The best shape of cluster for the ionic Hubbard model on the Lieb lattice at n = 1

Spin-½ electrons move on an infinite two-dimensional lattice with sites A, B and C in each cell. Each cell's bonds, with the far end's cell offset in brackets, are A–B, A–C, B–A(1,0), C–A(0,1). Coordination numbers are 4 for A, and 2 for B and C.

  H = −Σ_bonds t T_ij + Σ_sites [(U/2) q_i² + ε q_i],

with T_ij = Σ_σ (c†_iσ c_jσ + h.c.) and q_i = n_i − 1. Here t = 1 and U = 10; ε = 3 on A; ε = −3 on B and C. There is n = 1 electron per site, and e is the ground-state energy per site.

Which of these clusters of five sites gives the highest lower bound on e? Sites are named by position, so B10 is site B of cell (1,0).
  (a) A00 B00 C00 A01 A10
  (b) A00 B00 C00 A01 B01
  (c) A01 B01 C10 A11 C11
  (d) B01 C10 A11 B11 C11

Bounds are rounded outwards (lower ones down, upper ones up). Gaps come from the printed numbers.

Averaging a ground state over the lattice's symmetries keeps its energy and gives equivalent terms equal means. The equivalent sites are B ~ C. So if a cluster operator h has the same total coefficient, for each type of term, as one cell of H − μ Σ q_i, then 3e = ⟨h⟩, which is at least the lowest level λ of h over all sectors of particle number and Sᶻ. Each bound has its own best μ, and a cluster's means refer to a mixture of the lowest states of h with the right density. A cell has four bonds, so with the sites numbered as listed, equal weights are:
cluster | bonds | shape | weight of a bond | of a site (A, B)
(a) | 12 13 25 34 | path | 1 | 1/3, 1
(b) | 12 13 34 45 | path | 1 | 1/2, 2/3
(c) | 12 24 34 45 | tree | 1 | 1/2, 2/3
(d) | 13 23 34 35 | star | 1 | 1, 1/2

Upper bounds come from trial states. Uncorrelated sites, filled at random so as to minimize just the on-site terms, have energy 0. A Hartree–Fock state (local spins up to 0.46, a net spin of 0.17 per site) gives e ≤ −0.3622. Separate strips holding 15/16 of the bonds, in matrix-product states of bond dimension 120, give e ≤ −0.3979. A gap is the distance from a lower bound to −0.3979, relative to the energy 0.3979 gained over the uncorrelated sites.

Each bound is at its best μ. N lists the particle numbers in one optimal mixture, with uncertified probabilities.
cluster | equal weights | optimized weights | gap | N | seconds
(a) | −0.6737 | −0.6392 | 61% | 4 (0.44), 5 (0.56) | 0.1
(b) | −0.7361 | −0.6539 | 64% | 4 (0.10), 5 (0.90) | 0.2
(c) | −0.7150 | −0.5961 | 50% | 4 (0.10), 5 (0.89), 6 (0.01) | 0.3
(d) | −0.5138 | −0.5138 | 29% | 5 (0.85), 6 (0.15) | 0.1

Cluster (d) is best either way. Reweighting helps (c) most, by 0.1189.

The weights of (b), at μ = −1.55, round to
  h = −0.92(T_12 + T_45)/2 − 3.08(T_13 + T_34)/2 + 5(q_1² + q_4²)/2 + 1.31(q_2² + q_5²)/2 + 8.69 q_3² + 4.55(q_1 + q_4)/2 + 0.21(q_2 + q_5)/2 − 3.11 q_3.
With 0, 1, 2, … electrons the lowest levels are about 13.35, 1.15, −0.67, −1.43, −1.961, −1.962, −1.24, −0.07, 3.74, 9.24, 16.65. The proved minimum gives e ≥ −1.9616/3 ≥ −0.6539.

The weights of (c), at μ = −0.43, round to
  h = −0.66 T_12 − 1.56 T_24 − 1.78(T_34 + T_45)/2 − 0.19 q_1² + 5.19 q_4² + 7.24 q_2² + 2.76(q_3² + q_5²)/2 + 0.02 q_1 + 3.41 q_4 − 3.49 q_2 − 1.65(q_3 + q_5)/2.
The levels are about 16.71, 5.67, 2.09, −0.15, −1.786, −1.788, −1.789, −1.35, −0.43, 4.06, 13.29. The proved minimum gives e ≥ −1.7889/3 = −0.5963. A separate certificate, not shown, has less rounded coefficients, and its own minimum over all particle numbers gives −0.5961.

For (d) the weights, at μ = 1.31, round to
  h = −4(T_13 + T_23 + T_34 + T_35)/4 + 5 q_3² + 10(q_1² + q_2² + q_4² + q_5²)/4 + 1.69 q_3 − 8.62(q_1 + q_2 + q_4 + q_5)/4.
The levels are about 21.93, 15.84, 10.42, 5.99, 1.52, −1.541, −1.542, −1.35, −1.18, 0.80, 8.07. The proved minimum gives e ≥ −1.5420/3 = −0.5140. A separate certificate with less rounded coefficients gives −0.5138.

The gap 0.1159 of (d) splits among the terms of H by the difference of their uncertified means:
term | coefficient per site | mean in the bound | in the best trial state | part of the gap
T_ij | −4/3 | 0.6820 | 0.5200 | 0.2160
q_i² on A | 5/3 | 0.2159 | 0.1666 | −0.0822
q_i² on B and C | 10/3 | 0.0992 | 0.0869 | −0.0410
q_i on A | 1 | −0.1474 | −0.1359 | 0.0115
q_i on B and C | −2 | 0.0737 | 0.0679 | 0.0116

Two shapes can share H, each adding its own λ. Pairing (d) with (a), (b) or (c) gains nothing at this precision.

Result: −0.5138 ≤ e ≤ −0.3979, a gap of 29%. The lower bound comes from the separate certificate for cluster (d). The best mean-field energy found, −0.3622, is too high by 0.0357 to 0.1516.

With U set to zero, the optimized bounds become (a) −2.7368, (b) −2.7265, (c) −2.5240 and (d) −2.4038, so the lead is unchanged.